Pair creation of bosons on a tree of six sites

The a are boson annihilation operators. Enclose the lowest eigenvalue E₀ of
  (a) H = 4a₁†a₁ + 4a₂†a₂ + 4a₃†a₃ + 4a₄†a₄ + 4a₅†a₅ + 4a₆†a₆ + (a₁a₂ + a₂a₃ + a₃a₄ + a₄a₅ + a₄a₆ + h.c.)
  (b) H = 7a₁†a₁ + 7a₂†a₂ + 7a₃†a₃ + 7a₄†a₄ + 7a₅†a₅ + 7a₆†a₆ + (2a₁a₂ + 2a₂a₃ + 2a₃a₄ + 2a₄a₅ + 2a₄a₆ + h.c.)
  (c) H = 5a₁†a₁ + 10a₂†a₂ + 7a₃†a₃ + 7a₄†a₄ + 10a₅†a₅ + 10a₆†a₆ + (2a₁a₂ + 3a₂a₃ + 2a₃a₄ + a₄a₅ + a₄a₆ + h.c.)

Bounds are rounded outwards (lower ones down, upper ones up). Percentages come from the rounded numbers as printed.

(a) Write |A|² for A†A, and share each pair term between the squares of its two sites:
  |6a₁ + a₂†|² = 1 + 36a₁†a₁ + a₂†a₂ + (6a₁a₂ + h.c.)
  |a₁† + 6a₂ + a₃†|² = 2 + a₁†a₁ + 36a₂†a₂ + a₃†a₃ + (6a₁a₂ + a₃†a₁ + 6a₂a₃ + h.c.)
  |a₂† + 6a₃ + a₄†|² = 2 + a₂†a₂ + 36a₃†a₃ + a₄†a₄ + (6a₂a₃ + a₄†a₂ + 6a₃a₄ + h.c.)
  |a₃† + 6a₄ + a₅† + a₆†|² = 3 + a₃†a₃ + 36a₄†a₄ + a₅†a₅ + a₆†a₆ + (6a₃a₄ + a₅†a₃ + a₆†a₃ + 6a₄a₅ + 6a₄a₆ + a₆†a₅ + h.c.)
  |a₄† + 6a₅|² = 1 + a₄†a₄ + 36a₅†a₅ + (6a₄a₅ + h.c.)
  |a₄† + 6a₆|² = 1 + a₄†a₄ + 36a₆†a₆ + (6a₄a₆ + h.c.)
Subtracting these from H with weights 1/12, 1/12, 1/12, 1/12, 1/12, 1/12 leaves R, where
  12R = −10 + 11a₁†a₁ + 10a₂†a₂ + 10a₃†a₃ + 9a₄†a₄ + 11a₅†a₅ + 11a₆†a₆ − (a₃†a₁ + a₄†a₂ + a₅†a₃ + a₆†a₃ + a₆†a₅ + h.c.).
Its quadratic part is diagonally dominant, hence nonnegative, so E₀ ≥ −5/6 ≥ −0.8334.

For an upper bound, take (8 − a₁†a₂† − a₂†a₃† − a₃†a₄† − a₄†a₅† − a₄†a₆†)|0⟩. With amplitudes v₀ and vᵢⱼ, pair couplings g and frequencies ω, the energy is 2v₀Σ gᵢⱼvᵢⱼ + Σ (ωᵢ + ωⱼ)vᵢⱼ² over the squared norm. So ⟨H⟩ = [16·(−5) + 8 + 8 + 8 + 8 + 8]/69 = −40/69 ≤ −0.5797.

Hence −0.8334 ≤ E₀ ≤ −0.5797, a gap of 44% of the trial energy's depth below the vacuum (at 0). Numerically (uncertified) E₀ ≈ −0.6578, so the lower bound has 69% of the slack.

(b) Take
  |6a₁ + a₂†|² = 1 + 36a₁†a₁ + a₂†a₂ + (6a₁a₂ + h.c.)
  |a₁† + 6a₂ + a₃†|² = 2 + a₁†a₁ + 36a₂†a₂ + a₃†a₃ + (6a₁a₂ + a₃†a₁ + 6a₂a₃ + h.c.)
  |a₂† + 6a₃ + a₄†|² = 2 + a₂†a₂ + 36a₃†a₃ + a₄†a₄ + (6a₂a₃ + a₄†a₂ + 6a₃a₄ + h.c.)
  |a₃† + 6a₄ + a₅† + a₆†|² = 3 + a₃†a₃ + 36a₄†a₄ + a₅†a₅ + a₆†a₆ + (6a₃a₄ + a₅†a₃ + a₆†a₃ + 6a₄a₅ + 6a₄a₆ + a₆†a₅ + h.c.)
  |a₄† + 6a₅|² = 1 + a₄†a₄ + 36a₅†a₅ + (6a₄a₅ + h.c.)
  |a₄† + 6a₆|² = 1 + a₄†a₄ + 36a₆†a₆ + (6a₄a₆ + h.c.)
Subtracting these from H with weights 1/6, 1/6, 1/6, 1/6, 1/6, 1/6 leaves R, where
  6R = −10 + 5a₁†a₁ + 4a₂†a₂ + 4a₃†a₃ + 3a₄†a₄ + 5a₅†a₅ + 5a₆†a₆ − (a₃†a₁ + a₄†a₂ + a₅†a₃ + a₆†a₃ + a₆†a₅ + h.c.).
Its quadratic part is diagonally dominant, hence nonnegative, so E₀ ≥ −5/3 ≥ −1.6667.

For an upper bound, take (8 − a₁†a₂† − a₂†a₃† − a₃†a₄† − a₄†a₅† − a₄†a₆†)|0⟩. So ⟨H⟩ = [16·(−10) + 14 + 14 + 14 + 14 + 14]/69 = −30/23 ≤ −1.3043.

Hence −1.6667 ≤ E₀ ≤ −1.3043, a gap of 28% of the trial energy's depth below the vacuum (at 0). Numerically E₀ ≈ −1.5306, so the upper bound has 62% of the slack.

(c) Take
  |8a₁ + a₂†|² = 1 + 64a₁†a₁ + a₂†a₂ + (8a₁a₂ + h.c.)
  |3a₁† + 18a₂ + 4a₃†|² = 25 + 9a₁†a₁ + 324a₂†a₂ + 16a₃†a₃ + (54a₁a₂ + 12a₃†a₁ + 72a₂a₃ + h.c.)
  |a₂† + 6a₃ + a₄†|² = 2 + a₂†a₂ + 36a₃†a₃ + a₄†a₄ + (6a₂a₃ + a₄†a₂ + 6a₃a₄ + h.c.)
  |2a₃† + 12a₄ + a₅† + a₆†|² = 6 + 4a₃†a₃ + 144a₄†a₄ + a₅†a₅ + a₆†a₆ + (24a₃a₄ + 2a₅†a₃ + 2a₆†a₃ + 12a₄a₅ + 12a₄a₆ + a₆†a₅ + h.c.)
  |a₄† + 18a₅|² = 1 + a₄†a₄ + 324a₅†a₅ + (18a₄a₅ + h.c.)
  |a₄† + 18a₆|² = 1 + a₄†a₄ + 324a₆†a₆ + (18a₄a₆ + h.c.)
Subtracting these from H with weights 1/16, 1/36, 1/6, 1/24, 1/36, 1/36 leaves R, where
  144R = −201 + 108a₁†a₁ + 111a₂†a₂ + 56a₃†a₃ + 112a₄†a₄ + 138a₅†a₅ + 138a₆†a₆ − (48a₃†a₁ + 24a₄†a₂ + 12a₅†a₃ + 12a₆†a₃ + 6a₆†a₅ + h.c.).
The quadratic part of 144R is (4/3)|9a₁ − 4a₃|² + (4/7)|−3a₂ + 14a₄|² + (741/7)|a₂|² + (6/23)|−2a₃ + 23a₅ − a₆|² + (288/253)|−a₃ + 11a₆|² + (1072/33)|a₃|², so E₀ ≥ −67/48 ≥ −1.3959.

For an upper bound, take (16 − 2a₁†a₂† − 3a₂†a₃† − 2a₃†a₄† − a₄†a₅† − a₄†a₆†)|0⟩. So ⟨H⟩ = [32·(−19) + 15·4 + 17·9 + 14·4 + 17 + 17]/275 = −61/55 ≤ −1.1090.

Hence −1.3959 ≤ E₀ ≤ −1.1090, a gap of 26% of the trial energy's depth below the vacuum (at 0). Numerically E₀ ≈ −1.2800, so the upper bound has 60% of the slack.